Sturmian bounds for Li₂H₆¹¹⁺ as a piece of the diamond lattice

Nuclei 1–8, of charges 1, 1, 3, 1, 1, 3, 1, 1, are fixed at (0,1,3), (1,0,2), (2,1,1), (2,3,3), (3,0,0), (3,2,2), (4,3,1) and (5,2,0), in units of 0.8/√3. An electron in ℝ³, at distances r₁, …, r₈ from them, has H = −½Δ − 1/r₁ − 1/r₂ − 3/r₃ − 1/r₄ − 1/r₅ − 3/r₆ − 1/r₇ − 1/r₈ in atomic units. We enclose its ground energy E.

Bounds are rounded outwards (lower ones down, upper ones up), and the ratios Mv/v up for E's lower bound and down for its upper one. Gaps and percentages of −E come from the printed bounds.

The point group Ci makes the sites within {1,8}, {2,7}, {3,6} and {4,5} equivalent. The table gives the distances Rᵢⱼ, the potential of the other charges Zⱼ, and ⟨H⟩ (rounded up) in each nucleus's own 1s orbital. Distances, overlaps and matrices are shown rounded, but used unrounded.
site | to 1 | to 2 | to 3 | to 4 | to 5 | to 6 | to 7 | to 8 | Σ Zⱼ/Rᵢⱼ | 1s energy
1 | 0 | 0.8 | 1.31 | 1.31 | 2.01 | 1.53 | 2.26 | 2.73 | 7.57 | −6.82
2 | 0.8 | 0 | 0.8 | 1.53 | 1.31 | 1.31 | 2.01 | 2.26 | 9.65 | −7.69
3 | 1.31 | 0.8 | 0 | 1.31 | 0.8 | 0.8 | 1.31 | 1.53 | 9.20 | −13.5
4 | 1.31 | 1.53 | 1.31 | 0 | 2.01 | 0.8 | 1.31 | 2.01 | 9.22 | −7.58
Site 3 gives E ≤ −13.5, and merging all 12 units of charge gives E ≥ −72.

In the inner product of −½Δ + k²/2, k/rᵢ = Σₙ Pᵢₙ/n, where Pᵢₙ projects on the n² Sturmians of shell n about site i (hydrogen orbitals, all with exponent k). So H ≥ −k²/2 exactly when K = Σ ZᵢPᵢₙ/n is at most k (Birman–Schwinger). Past shell N, replacing 1/n by 1/(N+1) raises K and gives a lower bound on E, while replacing it by 0 gives an upper bound. As Σₙ Pᵢₙ = 1, either leaves a finite matrix.

For N = 1, K ≤ 6 + ½Σ ZᵢPᵢ₁, and that sum's nonzero eigenvalues are those of Mᵢⱼ = S(Rᵢⱼ)Zⱼ, with the overlap S(R) = (1+kR)e^(−kR). For a positive v, the top one lies between the least and greatest (Mv)ᵢ/vᵢ (Collatz–Wielandt). At k = 7.6, S(0.8) = 0.016, S(1.31) = 0.00053 and the rest are under 0.0005. Here are M, with its columns summed over equivalent sites, and a v:
M | 1,8 | 2,7 | 3,6 | 4,5 | v | Mv/v
1 | 1.000 | 0.016 | 0.002 | 0.001 | 1 | 1.019
2 | 0.016 | 1.000 | 0.050 | 0.001 | 1 | 1.068
3 | 0.001 | 0.017 | 3.049 | 0.017 | 1 | 3.083
4 | 0.001 | 0.001 | 0.050 | 1.000 | 1 | 1.052
So K ≤ 6 + 3.083/2 ≤ 7.6, and E ≥ −28.88.
For the upper bound, K ≥ Σ ZᵢPᵢ₁. At k = 3.7, S(0.8) = 0.205, S(1.31) = 0.046, S(1.53) = 0.023, S(2.01) = 0.0049, S(2.26) = 0.0022 and the rest are under 0.0005. Here are M, with its columns summed over equivalent sites, and a v:
M | 1,8 | 2,7 | 3,6 | 4,5 | v | Mv/v
1 | 1.000 | 0.207 | 0.208 | 0.051 | 0 | –
2 | 0.207 | 1.005 | 0.755 | 0.069 | 1 | 4.093
3 | 0.069 | 0.252 | 3.616 | 0.252 | 4 | 3.741
4 | 0.051 | 0.069 | 0.755 | 1.005 | 1 | 4.093
So K reaches 3.741 ≥ 3.7, and E ≤ −6.845.

More shells, with k tuned, give these bounds in interval arithmetic. Only functions invariant under Ci are needed, as the ground state is positive.
N | functions | tail 12/(N+1) | lower | upper | gap/(−E) | time
1 | 4 | 6 | −28.4 | −7.0 | 147% | 20 ms
2 | 20 | 4 | −18.9 | −9.5 | 65% | 20 ms
3 | 56 | 3 | −16.0 | −11.7 | 30% | 20 ms
4 | 120 | 12/5 | −15.2 | −13.2 | 14% | 30 ms
6 | 364 | 12/7 | −14.73 | −14.30 | 3.0% | 0.1 s
8 | 816 | 4/3 | −14.64 | −14.45 | 1.3% | 0.8 s
10 | 1540 | 12/11 | −14.609 | −14.509 | 0.69% | 4.0 s
From N = 6 to 10 the gap falls like N^−2.9. The upper bound passes site 3's −13.5 by N = 6. An uncertified Ritz calculation in 398 Gaussians gives −14.57.

A cut only misprices the weight beyond it. Here, uncertified, are the N = 10 trial state's weights ⟨Pᵢₙ⟩ in percent, the Gaussians' ⟨1/rᵢ⟩ = −∂E/∂Zᵢ, and the same derivative of the N = 2 lower bound.
site | n=1 | 2 | 3 | 4 | 5 | 6 | 7 | n>7 | ⟨1/rᵢ⟩ | at N=2
1 | 0.1 | 1.1 | 7.3 | 22.7 | 32.8 | 19.3 | 5.8 | 10.9 | 0.723 | 1.85
2 | 1.4 | 9.7 | 27.7 | 32.2 | 15.5 | 5.2 | 2.4 | 5.9 | 1.01 | 1.88
3 | 41.8 | 27.9 | 18.1 | 7.6 | 1.7 | 1.0 | 0.5 | 1.4 | 2.33 | 3.79
4 | 1.3 | 9.4 | 27.8 | 32.7 | 15.5 | 5.0 | 2.4 | 5.9 | 1.00 | 1.88
So ⟨−½Δ⟩ ≈ −14.57 + 2×0.723 + 2×1.01 + 6×2.33 + 2×1.00 ≈ 4.9. Cutting only some sites from 8 shells to 2 drops the lower bound from −14.64 to −15.71 for {1,8} (7.4% of −E), −15.27 for {2,7} (4.3%), −15.27 for {4,5} (4.3%) and −15.13 for {3,6} (3.4%).

Changing the charge of {3,6}, at N = 8:
charge | E
0.75 | [−6.094, −6.082]
1.5 | [−8.461, −8.433]
2.25 | [−11.321, −11.243]
3 | [−14.64, −14.45]
3.75 | [−18.41, −18.03]
4.5 | [−22.64, −21.96]
E is concave in it, with slope −2⟨1/r₃⟩. So the chords from 3 to 2.25 and 3.75 prove 2.0 ≤ ⟨1/r₃⟩ ≤ 2.64.